The third gap of the optical superlattice 3 cos 6x − 3 cos 10x

An atom on the infinite line has H = −d²/dx² + V with V = 3 cos 6x − 3 cos 10x, of period π, in recoil units. Bound the gap between bands 3 and 4.

Bounds are rounded outwards (lower ones down, upper ones up). Percentages, and bounds on the gap for this V, come from the printed numbers.

V is even, so by Floquet theory gap n lies between the levels aₙ and bₙ that grow out of cos nx and sin nx. Here they are a₃ and b₃, of antiperiod π. Subdividing the period proves V ≥ v = −5.58, against −6 from the amplitudes alone.

a₃ is the second level among cos x, cos 3x, cos 5x, …, where
V cos x = 1.5 cos 5x + 1.5 cos 7x − 1.5 cos 9x − 1.5 cos 11x
V cos 3x = 1.5 cos 3x − 1.5 cos 7x + 1.5 cos 9x − 1.5 cos 13x
V cos 5x = 1.5 cos x − 1.5 cos 5x + 1.5 cos 11x − 1.5 cos 15x
Twice the mean of f(H − E)g, for f and g up to cos 5x, is the matrix

  [1 − E, 0, 1.5]
  [0, 10.5 − E, 0]
  [1.5, 0, 23.5 − E]

At E = 10.51 its pivots in Gaussian elimination (exact in sign) are −9.51, −0.0100 and 13.2. As two are negative, min–max gives a₃ < 10.51. On the omitted waves H − E ≥ q² + v − E, where q ≥ 7 is the wave number. So the Schur complement is at least the matrix minus Σ uuᵀ/(q² + v − E), with u each wave's column of couplings. For the lower bound take E = 10.38:

omitted | u | denominator
cos 7x | (1.5, −1.5, 0) | 49 − 5.58 − 10.38 = 33.04
cos 9x | (−1.5, 1.5, 0) | 81 − 5.58 − 10.38 = 65.04
cos 11x | (−1.5, 0, 1.5) | 121 − 5.58 − 10.38 = 105.04
cos 13x | (0, −1.5, 0) | 169 − 5.58 − 10.38 = 153.04
cos 15x | (0, 0, −1.5) | 225 − 5.58 − 10.38 = 209.04

The entries that change are
(1, 1): −9.38 − 2.25/33.04 − 2.25/65.04 − 2.25/105.04 ≈ −9.5041
(1, 2): 0 + 2.25/33.04 + 2.25/65.04 ≈ 0.1027
(1, 3): 1.5 + 2.25/105.04 ≈ 1.5214
(2, 2): 0.12 − 2.25/33.04 − 2.25/65.04 − 2.25/153.04 ≈ 0.0026
(3, 3): 13.12 − 2.25/105.04 − 2.25/209.04 ≈ 13.0878

The pivots become −9.50, 0.00371 and 13.3. As only one is negative, a₃ ≥ 10.38.

b₃ is the second level among sin x, sin 3x, sin 5x, …, where
V sin x = −1.5 sin 5x + 1.5 sin 7x + 1.5 sin 9x − 1.5 sin 11x
V sin 3x = −1.5 sin 3x + 1.5 sin 7x + 1.5 sin 9x − 1.5 sin 13x
V sin 5x = −1.5 sin x + 1.5 sin 5x + 1.5 sin 11x − 1.5 sin 15x
Up to sin 5x the matrix is

  [1 − E, 0, −1.5]
  [0, 7.5 − E, 0]
  [−1.5, 0, 26.5 − E]

At E = 7.51 its pivots are −6.51, −0.0100 and 19.3. As two are negative, b₃ < 7.51. For the lower bound take E = 7.39:

omitted | u | denominator
sin 7x | (1.5, 1.5, 0) | 49 − 5.58 − 7.39 = 36.03
sin 9x | (1.5, 1.5, 0) | 81 − 5.58 − 7.39 = 68.03
sin 11x | (−1.5, 0, 1.5) | 121 − 5.58 − 7.39 = 108.03
sin 13x | (0, −1.5, 0) | 169 − 5.58 − 7.39 = 156.03
sin 15x | (0, 0, −1.5) | 225 − 5.58 − 7.39 = 212.03

The entries that change are
(1, 1): −6.39 − 2.25/36.03 − 2.25/68.03 − 2.25/108.03 ≈ −6.50635
(1, 2): 0 − 2.25/36.03 − 2.25/68.03 ≈ −0.09552
(1, 3): −1.5 + 2.25/108.03 ≈ −1.47917
(2, 2): 0.11 − 2.25/36.03 − 2.25/68.03 − 2.25/156.03 ≈ 0.00006
(3, 3): 19.11 − 2.25/108.03 − 2.25/212.03 ≈ 19.07856

The pivots become −6.51, 0.00146 and 19.1. As only one is negative, b₃ ≥ 7.39.

So 2.87 ≤ a₃ − b₃ ≤ 3.12. With other numbers of waves in each sector:

waves | b₃ | a₃ | uncertainty/gap | time
2 | [7.39, 7.51] | [10.38, 10.51] | 8.3% | 3 ms
3 | [7.39, 7.51] | [10.38, 10.51] | 8.3% | 2 ms
4 | [7.398, 7.447] | [10.394, 10.442] | 3.2% | 3 ms
5 | [7.400, 7.417] | [10.397, 10.411] | 1.0% | 2 ms
6 | [7.400, 7.417] | [10.397, 10.411] | 1.0% | 2 ms
7 | [7.401465, 7.401486] | [10.397541, 10.397565] | 0.0015% | 2 ms
8 | [7.401465, 7.401482] | [10.397541, 10.397561] | 0.0012% | 3 ms
9 | [7.4014654, 7.4014716] | [10.3975421, 10.3975484] | 0.00042% | 3 ms

The gap therefore lies in [2.9960705, 2.9960830].

Perturbatively, a₃ − b₃ is about twice the amplitude for scattering from wave number −3 to 3. Keeping only forward steps:
−3 → 3: 1.5
Twice that is about 3.00, which is 1.00 times the true value.

Changing one amplitude:

amplitude of cos 10x | a₃ − b₃
3 | [2.99, 3.00]
0 | [2.99, 3.00]
−1.5 | [2.99, 3.00]
−3 | [2.99, 3.00]
−6 | [2.98, 2.99]
−9 | [2.97, 2.98]